Spectral gap of a quantum graph with twelve vertices and 17 wires

The wires are AI, CE, DF of length 1; AB, AD, BE, CF, DJ, EH, HK of length 2; BC, DG, EG, FJ, GJ, HI, IL of length 3. The Hamiltonian is −d²/dx², with ψ continuous and outgoing slopes that add up to zero at each vertex, so λ₁ = 0. Bound the gap λ₂. Does deleting a wire raise it or lower it?

Bounds are rounded outwards (lower ones down, upper ones up). Percentages and ratios come from the printed bounds.

Cutting HK or IL disconnects the graph, so rearrangement compares it only with an interval of the same length 38 (Nicaise): λ₂ ≥ π²/1444 ≥ 0.00683.

From above, take ψ linear on each wire, with A = 3, B = 2, C = −1, D = −5, E = 1, F = −5, G = −6, H = 7, I = 7, J = −7, K = 9, L = 12.

wire | ℓ | ∫ψ′² | ∫ψ | ∫ψ²
AB | 2 | 1/2 | 5 | 38/3
AD | 2 | 32 | −2 | 38/3
AI | 1 | 16 | 5 | 79/3
BC | 3 | 3 | 3/2 | 3
BE | 2 | 1/2 | 3 | 14/3
CE | 1 | 4 | 0 | 1/3
CF | 2 | 8 | −6 | 62/3
DF | 1 | 0 | −5 | 25
DG | 3 | 1/3 | −33/2 | 91
DJ | 2 | 2 | −12 | 218/3
EG | 3 | 49/3 | −15/2 | 31
EH | 2 | 18 | 8 | 38
FJ | 3 | 4/3 | −18 | 109
GJ | 3 | 1/3 | −39/2 | 127
HI | 3 | 0 | 21 | 147
HK | 2 | 2 | 16 | 386/3
IL | 3 | 25/3 | 57/2 | 277
all | 38 | 338/3 | 3/2 | 3380/3

With its mean removed, λ₂ ≤ (338/3)/(3380/3 − (3/2)²/38) = 51376/513733 ≤ 0.1001.

On all such functions, ∫ψ′² − 0.096∫ψ² has the diagonal (1.84, 1.109, 1.641, 2.077, 2.077, 1.641, 0.712, 1.109, 1.443, 0.9107, 0.436, 0.2373) and the off-diagonals −1.016 for ℓ = 1, −0.532 for ℓ = 2 and −0.3813 for ℓ = 3. Of its pivots 1.84, 0.956, 1.49, 1.90, 0.758, 0.535, −0.025, 15.4, 2.36, 1.18, 0.117, 0.022, one is negative, so these functions' gap exceeds 0.096. The rest of a general ψ vanishes at the vertices, adds its energy without a cross term, and costs at least π²/9. By Cauchy–Schwarz, 1/λ₂ ≤ 1/0.096 + 9/π², so λ₂ ≥ 0.08827. Dividing the wires into equal elements, the same two arguments give:

length | nodes | lower | upper | width/upper | time
1 | 33 | 0.09307 | 0.09397 | 0.96% | 3 ms
1/2 | 71 | 0.09319 | 0.09342 | 0.25% | 4 ms
1/4 | 147 | 0.093225 | 0.093281 | 0.060% | 10 ms
1/8 | 299 | 0.093232 | 0.093247 | 0.016% | 70 ms

On a wire of length ℓ, a solution of energy k² is fixed by its end values, which allows an exact count. The number of levels below k² is Σ⌊kℓ/π⌋ plus the number of negative Gaussian pivots of the vertex matrix with diagonal Σ cot kℓ and off-diagonals −1/sin kℓ.

Here every kℓ is below π, so only the pivots count.

k | pivots, A to L | count
0.30534 | 6.03, 3.12, 4.86, 6.20, 2.45, 1.71, −0.250, 19.4, 7.11, 3.71, 0.362, 8.1×10⁻⁵ | 1
0.30535 | 6.03, 3.12, 4.86, 6.20, 2.45, 1.71, −0.250, 19.4, 7.11, 3.71, 0.362, −9.6×10⁻⁵ | 2

The count alone gives 0.0932325 ≤ λ₂ ≤ 0.0932387, and its lower bound is 14 times the first one.

Deleting a wire removes both a connection and some length. The same count is repeated for each wire that lies on a loop.

deleted | trial ψ at its vertices | new λ₂ ≥ | new λ₂ ≤ | change of midpoint
AD | 3, −5 | 0.052219 | 0.052220 | −44%
EG | 1, −6 | 0.071477 | 0.071479 | −23%
EH | 1, 7 | 0.050467 | 0.050468 | −46%
AI | 3, 7 | 0.037681 | 0.037682 | −60%
CF | −1, −5 | 0.073813 | 0.073814 | −21%
BC | 2, −1 | 0.091007 | 0.091008 | −2.4%
CE | −1, 1 | 0.085623 | 0.085624 | −8.2%
DJ | −5, −7 | 0.092550 | 0.092551 | −0.73%
FJ | −5, −7 | 0.099776 | 0.099777 | +7.0%
AB | 3, 2 | 0.087840 | 0.087842 | −5.8%
BE | 2, 1 | 0.092645 | 0.092646 | −0.63%
DG | −5, −6 | 0.099624 | 0.099625 | +6.9%
GJ | −6, −7 | 0.10391 | 0.10392 | +11%
DF | −5, −5 | 0.094678 | 0.094680 | +1.5%
HI | 7, 7 | 0.091297 | 0.091298 | −2.1%

Among these, the largest rise is 11%, for GJ, and the largest fall is 60%, for AI.